Two-sided bounds for a Dirac particle in the sech well

In the continuum in three dimensions (ħ = c = 1, unit mass), the radial Dirac equations are G′ + κG/r = (1 + E − V)F and F′ − κF/r = (1 − E + V)G, with V = −1.2 sech(0.4r). Bound the lowest level above −1 for κ = −1 (1s1/2), κ = −2 (2p3/2) and κ = 1 (2p1/2). Errors are relative to the binding energy 1 − E.

Bounds are rounded outwards (lower ones down, upper ones up). Errors come from the printed numbers.

Eliminating F shows that Q = ∫[(G′ + κG/r)²/(1 + E − V) + (1 − E + V)G²] dr vanishes on an eigenfunction. Its denominator is positive for E > −1, as V ≤ 0. Completing the square with any guess y(r) for −F/G gives Q ≥ ∫(1 + y²)(L − E)G² dr, where L = V + (1 − y² + y′ − 2κy/r)/(1 + y²). So E ≥ inf L. Since Q falls as E rises, any G with Q < 0 at a trial energy under 1 puts a level below it (Talman's minimax). Averages are taken in G². From a simple start, and with coefficients from convex optimization, each step adds the term that does best and can be rounded and proved in interval arithmetic, with near ties going to the shorter formula. A few of the others, picked by rank, are compared with it, using unrounded and uncertified optima. The tables give L at a few radii, the lower bound's error, and the time to round and prove it. Errors are measured from the middle of a validated node count's interval.

Take κ = −1 (1s1/2).
1. With y = 0.3, L = V + (0.91 + 0.6/r)/1.09 ≥ 0.188, tightest at r ≈ 1.6.
2. Adding r/(25 + r²) removes 85% of the error. That gain would be 87% as large with r/√(25 + r²) and 32% with r/(0.5 + r). The constant drops out. With y = 4.6r/(25 + r²), y′ + 2y/r = 4.6(75 + r²)/(25 + r²)² and L ≥ 0.312, tightest at r ≈ 1.9.
3. Adding r/√(25 + r²) removes 75% of the error. That gain would be 29% as large with r e^(−0.2r) and under 1% with e^(−2r). With y = 0.95r/(25 + r²) + 0.71r/√(25 + r²), y′ + 2y/r = 0.95(75 + r²)/(25 + r²)² + 0.71(75 + 2r²)/(25 + r²)^(3/2) and L ≥ 0.3281, tightest at r ≈ 1.9 and 94.
4. Adding r/(5 + r) removes 32% of the error. That gain would be 95% as large with r/√(1 + r²) and under 1% with e^(−2r). With y = 0.9r/(25 + r²) + 0.78r/√(25 + r²) − 0.077r/(5 + r), y′ + 2y/r = 0.9(75 + r²)/(25 + r²)² + 0.78(75 + 2r²)/(25 + r²)^(3/2) − 0.077(15 + 2r)/(5 + r)² and L ≥ 0.3298, tightest at r ≈ 0 and 2.0.
A node count gives 0.333430 < E < 0.333431.
step | L(0.4) | L(1.1) | L(1.9) | L(3) | L(5) | error | time
1 | 1.026 | 0.243 | 0.204 | 0.356 | 0.626 | 22% | 20 ms
2 | 0.348 | 0.328 | 0.312 | 0.341 | 0.484 | 3.2% | 50 ms
3 | 0.3388 | 0.3327 | 0.3281 | 0.3362 | 0.3685 | 0.80% | 0.1 s
4 | 0.3332 | 0.3328 | 0.3299 | 0.3354 | 0.3622 | 0.54% | 0.2 s
G = r e^(−0.71r) has ⟨V⟩ ≈ −0.87154 and ⟨0.71²/(1.358 − V)⟩ ≈ 0.22913, whose sum is below −0.642, so E ≤ 0.358 (3.7%). G = r e^(−1.32√(r² + 9)) has ⟨V⟩ ≈ −0.9047969 and ⟨(1.32r/√(9 + r²))²/(1.33356 − V)⟩ ≈ 0.2383552, whose sum is below −0.66644, so E ≤ 0.33356 (0.019%). The Schrödinger equation gives about 0.3436, rest mass included, which these bounds exclude even without the node count.

Take κ = −2 (2p3/2).
1. With y = 0.4, L = V + (0.84 + 1.6/r)/1.16 ≥ 0.497, tightest at r ≈ 2.4.
2. Adding r e^(−r) removes 84% of the error. That gain would be 90% as large with r/(25 + r²). With y = 0.511 − 0.75r e^(−r), y′ + 4y/r = 2.044/r + 0.75(r − 5)e^(−r) and L ≥ 0.584, tightest at r ≈ 1.9 and ∞.
3. Adding r e^(−0.1r) removes 70% of the error. That gain would be 89% as large with r/(100 + r²). With y = 0.27 − 0.43r e^(−r) + 0.0906r e^(−0.1r), y′ + 4y/r = 1.08/r + 0.43(r − 5)e^(−r) + 0.00906(50 − r)e^(−0.1r) and L ≥ 0.5954, tightest at r ≈ 1.6 and 3.2.
A node count gives 0.600179 < E < 0.600180.
step | L(0.9) | L(1.8) | L(2.7) | L(4) | L(6) | error | time
1 | 1.130 | 0.546 | 0.504 | 0.603 | 0.738 | 26% | 10 ms
2 | 0.735 | 0.585 | 0.585 | 0.602 | 0.658 | 4.0% | 60 ms
3 | 0.6657 | 0.5961 | 0.5962 | 0.5977 | 0.6080 | 1.2% | 0.2 s
G = r² e^(−0.84r) has ⟨V⟩ ≈ −0.69796 and ⟨0.84²/(1.612 − V)⟩ ≈ 0.30920, whose sum is below −0.388, so E ≤ 0.612 (3.0%). G = r² e^(−1.08√(r² + 4)) has ⟨V⟩ ≈ −0.7207026 and ⟨(1.08r/√(4 + r²))²/(1.60049 − V)⟩ ≈ 0.3211916, whose sum is below −0.39951, so E ≤ 0.60049 (0.078%).

Take κ = 1 (2p1/2).
1. With y = −1.12/r + 0.3, y′ − 2y/r = 3.36/r² − 0.6/r and L ≥ 0.468, tightest at r ≈ 2.3.
2. Adding r e^(−0.1r) removes 95% of the error. That gain would be 94% as large with e^(−0.5r). With y = −1.087/r − 0.014 + 0.1553r e^(−0.1r), y′ − 2y/r = 3.261/r² + 0.028/r − 0.01553(10 + r)e^(−0.1r) and L ≥ 0.5536, tightest at r ≈ 0.28, 2.2 and 9.1.
3. Adding r/(10 + r) removes 87% of the error. That gain would be 99% as large with e^(−0.1r). With y = −1.062/r − 0.0536 + 0.2213r e^(−0.1r) − 0.4793r/(10 + r), y′ − 2y/r = 3.186/r² + 0.1072/r − 0.02213(10 + r)e^(−0.1r) + 0.9586(5 + r)/(10 + r)² and L ≥ 0.55751, tightest at r ≈ 1.0, 2.6 and 6.0.
A node count gives 0.5580901 < E < 0.5580902.
step | L(0.6) | L(1.5) | L(2.5) | L(3.8) | L(6) | error | time
1 | 0.825 | 0.567 | 0.471 | 0.574 | 0.752 | 20% | 50 ms
2 | 0.5574 | 0.5577 | 0.5541 | 0.5636 | 0.5649 | 1.0% | 0.2 s
3 | 0.56265 | 0.55816 | 0.55754 | 0.55842 | 0.55752 | 0.13% | 0.3 s
G = r² e^(−0.86r) has ⟨V⟩ ≈ −0.71077 and ⟨(3/r − 0.86)²/(1.571 − V)⟩ ≈ 0.28156, whose sum is below −0.429, so E ≤ 0.571 (2.9%). G = r² e^(−1.21√(r² + 6.25)) has ⟨V⟩ ≈ −0.73395648 and ⟨(3/r − 1.21r/√(6.25 + r²))²/(1.55815 − V)⟩ ≈ 0.29210620, whose sum is below −0.44185, so E ≤ 0.55815 (0.014%).

Without the node counts, the best bounds above put E(−2) − E(−1) between 0.2618 and 0.2707, and E(1) − E(−2) between −0.0430 and −0.0372, which fixes the sign of this spin–orbit splitting.